Bounds on the magnetization curve of the mixed-spin (1, 1/2) Heisenberg antiferromagnet on a 1/8-depleted simple cubic lattice, J = (1/3, 1, 1, 1/4)

Spins 1 (A sites) and 1/2 (B, C and D sites) sit on an infinite simple cubic lattice with 1/8 of its sites removed. Its 3D cell has seven sites (A1, A2, B, C1, C2, D1, D2), and C1(0,0,1) is C1 shifted by (0,0,1) cells. Each cell's 18 bonds form four symmetry classes:
class 1, J₁ = 1/3: A1–C1, A1–C1(0,0,1), A1–C2, A1–C2(0,1,0), A2–C1, A2–C1(0,−1,0), A2–C2, A2–C2(0,0,−1) (making sheets)
class 2, J₂ = 1: B–D1, B–D1(0,0,−1), B–D2, B–D2(0,1,0) (making sheets)
class 3, J₃ = 1: A1–D1, A1–D2(−1,1,0), A2–D1(−1,0,−1), A2–D2 (making chains)
class 4, J₄ = 1/4: B–C1, B–C2(1,0,0) (making three-site paths)
H = Σ J Sᵢ·Sⱼ − h Σ Sᶻᵢ counts each bond once, with ħ = 1. Bound the ground-state energy per site e at every h ≥ 0, and the field h* at which all spins become polarized.

Decimal bounds and ranges are rounded outwards (lower ends down, upper ends up). Gaps and the trial energy's size come from the rounded bounds.

Let c₁, c₂, c₃, c₄ be the mean of ⟨S·S⟩ over each class, and m that of ⟨Sᶻ⟩, which by site letter is m = (2/7)m(A) + (1/7)m(B) + (2/7)m(C) + (2/7)m(D). Then e = (8/21)c₁ + (4/7)c₂ + (4/7)c₃ + (1/14)c₄ − hm. A piece with total spin T has Tᶻ ≤ T, so any rising line under its levels, plotted against T, is an operator inequality in Tᶻ. Averaged over the piece's symmetry copies, it holds for these means in any state. S₁, S₂, … are a piece's spins as listed, and a sum of spins shares its letter with its quantum number.

The bond C1–A1 has levels −1, 1/2 at T = 1/2, 3/2, so c₁ ≥ max[−1, (3/2)m(A) + (3/2)m(C) − 7/4].
The bond B–D1 has levels −3/4, 1/4 at T = 0, 1, so c₂ ≥ max[−3/4, m(B) + m(D) − 3/4].
The bond D1–A1 likewise gives c₃ ≥ max[−1, (3/2)m(A) + (3/2)m(D) − 7/4].
The bond B–C1 likewise gives c₄ ≥ max[−3/4, m(B) + m(C) − 3/4].
(a) On the four-arm star {D1, B, B(0,0,1), A1, A2(1,0,1)}, K = S₂+S₃+S₄+S₅ and T = S₁+K give S₁·K = (1/2)T(T+1) − (1/2)K(K+1) − 3/8. Its lowest level for each T is −1, −3/2, −2, 3/2 at T = 1/2, 3/2, 5/2, 7/2, and Tᶻ averages to 2m(A) + 2m(B) + m(D). So
  2c₂ + 2c₃ ≥ max[−2, 7m(A) + 7m(B) + (7/2)m(D) − 43/4].
(b) On the four-arm star {A1, C1, C2, D1, C1(0,0,1)}, K = S₂+S₃+S₄+S₅ and T = S₁+K give S₁·K = (1/2)T(T+1) − (1/2)K(K+1) − 1. Its lowest level for each T is −2, −3, −1, 2 at T = 0, 1, 2, 3, and Tᶻ averages to m(A) + 3m(C) + m(D). So
  3c₁ + c₃ ≥ max[−3, 2m(A) + 6m(C) + 2m(D) − 5, 3m(A) + 9m(C) + 3m(D) − 7].
(c) On the five-arm star {C1, B, A1, A2, A1(0,0,−1), A2(0,1,0)}, K = S₂+…+S₆ and T = S₁+K give S₁·K = (1/2)T(T+1) − (1/2)K(K+1) − 3/8. Its lowest level for each T is −3/4, −5/4, −7/4, −9/4, −11/4, 9/4 at T = 0, 1, 2, 3, 4, 5, and Tᶻ averages to 4m(A) + m(B) + m(C). So
  4c₁ + c₄ ≥ max[−11/4, 20m(A) + 5m(B) + 5m(C) − 91/4].

Minimizing e under these, with c₁ ≤ 1/2, c₂ ≤ 1/4, c₃ ≤ 1/2, c₄ ≤ 1/4, |m(A)| ≤ 1, |m(B)| ≤ 1/2, |m(C)| ≤ 1/2 and |m(D)| ≤ 1/2, gives a broken line:
h | optimal c₁, c₂, c₃, c₄ | optimal m(A), m(B), m(C), m(D) | e ≥
0 to 2/7 | −3/4, −1/4, −3/4, 1/4 | 5/9, 7/18, 1/9, 1/9 | −47/56 − (5/18)h
2/7 to 29/49 | −131/180, −11/60, −49/60, 29/180 | 5/9, 1/2, 17/135, 1/15 | −6329/7560 − (77/270)h
29/49 to 507/196 | −1039/1564, −297/1564, −1267/1564, −145/1564 | 443/782, 1/2, 123/782, 47/782 | −54595/65688 − (231/782)h
507/196 to 237/76 | −1/12, −1/4, −3/4, 7/36 | 2/3, 1/2, 4/9, 0 | −33/56 − (7/18)h
237/76 to 5 | 5/52, −15/52, −37/52, 1/4 | 19/26, 1/2, 1/2, −1/26 | −1129/2184 − (75/182)h
above 5 | 1/2, 1/4, 1/2, 1/4 | 1, 1/2, 1/2, 1/2 | 107/168 − (9/14)h
As e is concave in h, and its slope is at least −9/14, only the corners need proof, each by a positive combination of the inequalities. For example:
  h = 0: e = (1/42)(−c₄) + (4/7)(c₂ + c₃) + (2/21)(4c₁ + c₄) ≥ −1/168 − 4/7 − 11/42 = −47/56
  h = 507/196: e = (3/196)(−m(B)) + (97/1029)(2c₁ − 3m(A) − 3m(C)) + (97/343)(c₂ − m(B) − m(D)) + (75/686)(2c₃ − 3m(A) − 3m(D)) + (1/14)(c₄ − m(B) − m(C)) + (99/343)(c₂ + c₃) + (22/343)(3c₁ + c₃ − 2m(A) − 6m(C) − 2m(D)) ≥ −3/392 − 97/294 − 291/1372 − 75/196 − 3/56 − 99/343 − 110/343 = −67/42
  h = 5: e = (1/14)(−m(B)) + (11/14)(−m(C)) + (4/21)(2c₁ − 3m(A) − 3m(C)) + (4/7)(c₂ − m(B) − m(D)) + (2/7)(2c₃ − 3m(A) − 3m(D)) + (1/14)(c₄ − m(B) − m(C)) ≥ −1/28 − 11/28 − 2/3 − 3/7 − 1 − 3/56 = −433/168

Trial states give upper bounds. In the cone state the spins have azimuth 0° at A1, 0° at A2, 0° at B, 180° at C1, 180° at C2, 180° at D1, 180° at D2 in every cell, and one polar angle θ. So e ≤ −(107/168) sin²θ + (107/168) cos²θ − (9/14)h cos θ, which is least at cos θ = (27/107)h, up to 1.
State 1 has A1, A2 and B down and the rest up: c₁ = −1/2, c₂ = −1/4, c₃ = −1/2, c₄ = −1/4 and m = −1/14, so e ≤ −107/168 + (1/14)h.
State 2 has C1, C2, D1 and D2 down and the rest up: c₁ = −1/2, c₂ = −1/4, c₃ = −1/2, c₄ = −1/4 and m = 1/14, so e ≤ −107/168 − (1/14)h.
State 3 has all spins up: c₁ = 1/2, c₂ = 1/4, c₃ = 1/2, c₄ = 1/4 and m = 9/14, so e ≤ 107/168 − (9/14)h.

The pieces are added one at a time below. Gaps are relative to 0.636, the size of the trial energy at h = 0. The last column is what the inequalities allow once e is at most the trial energy, before that is rounded.
h | e ≥ from bonds | with (a) | with (b) | with (c) | e ≤ | gap | m over its saturated value
0 | −1.435 | −1.006 | −0.975 | −0.840 | −0.636 (state 1) | 32% | ≤ 0.58
1 | −1.649 | −1.274 | −1.197 | −1.127 | −0.718 (cone) | 64% | ≤ 0.73
2 | −1.864 | −1.596 | −1.442 | −1.422 | −0.961 (cone) | 72% | 0.09 to 0.84
3 | −2.078 | −1.917 | −1.756 | −1.756 | −1.366 (cone) | 61% | 0.27 to 0.95
4 | −2.292 | −2.239 | −2.166 | −2.166 | −1.934 (state 3) | 36% | 0.42 to 1.00

Above h = 5 the lower bound equals the polarized state's energy, so h* ≤ 5. The cone is lower than that state up to h = 107/27. Small tilts εu, with u = −2, −2, −4, 1, 1, 5, 5 on A1, A2, B, C1, C2, D1, D2, do better. As Σ(uᵢ − uⱼ)² is 72, 324, 196 and 50 by class, they change a cell's energy by ε²/2 times hΣSᵢuᵢ² − ΣJSᵢSⱼ(uᵢ − uⱼ)² = 42h − 1553/8, which is negative for h < 1553/336. So 4.622 ≤ h* ≤ 5.000.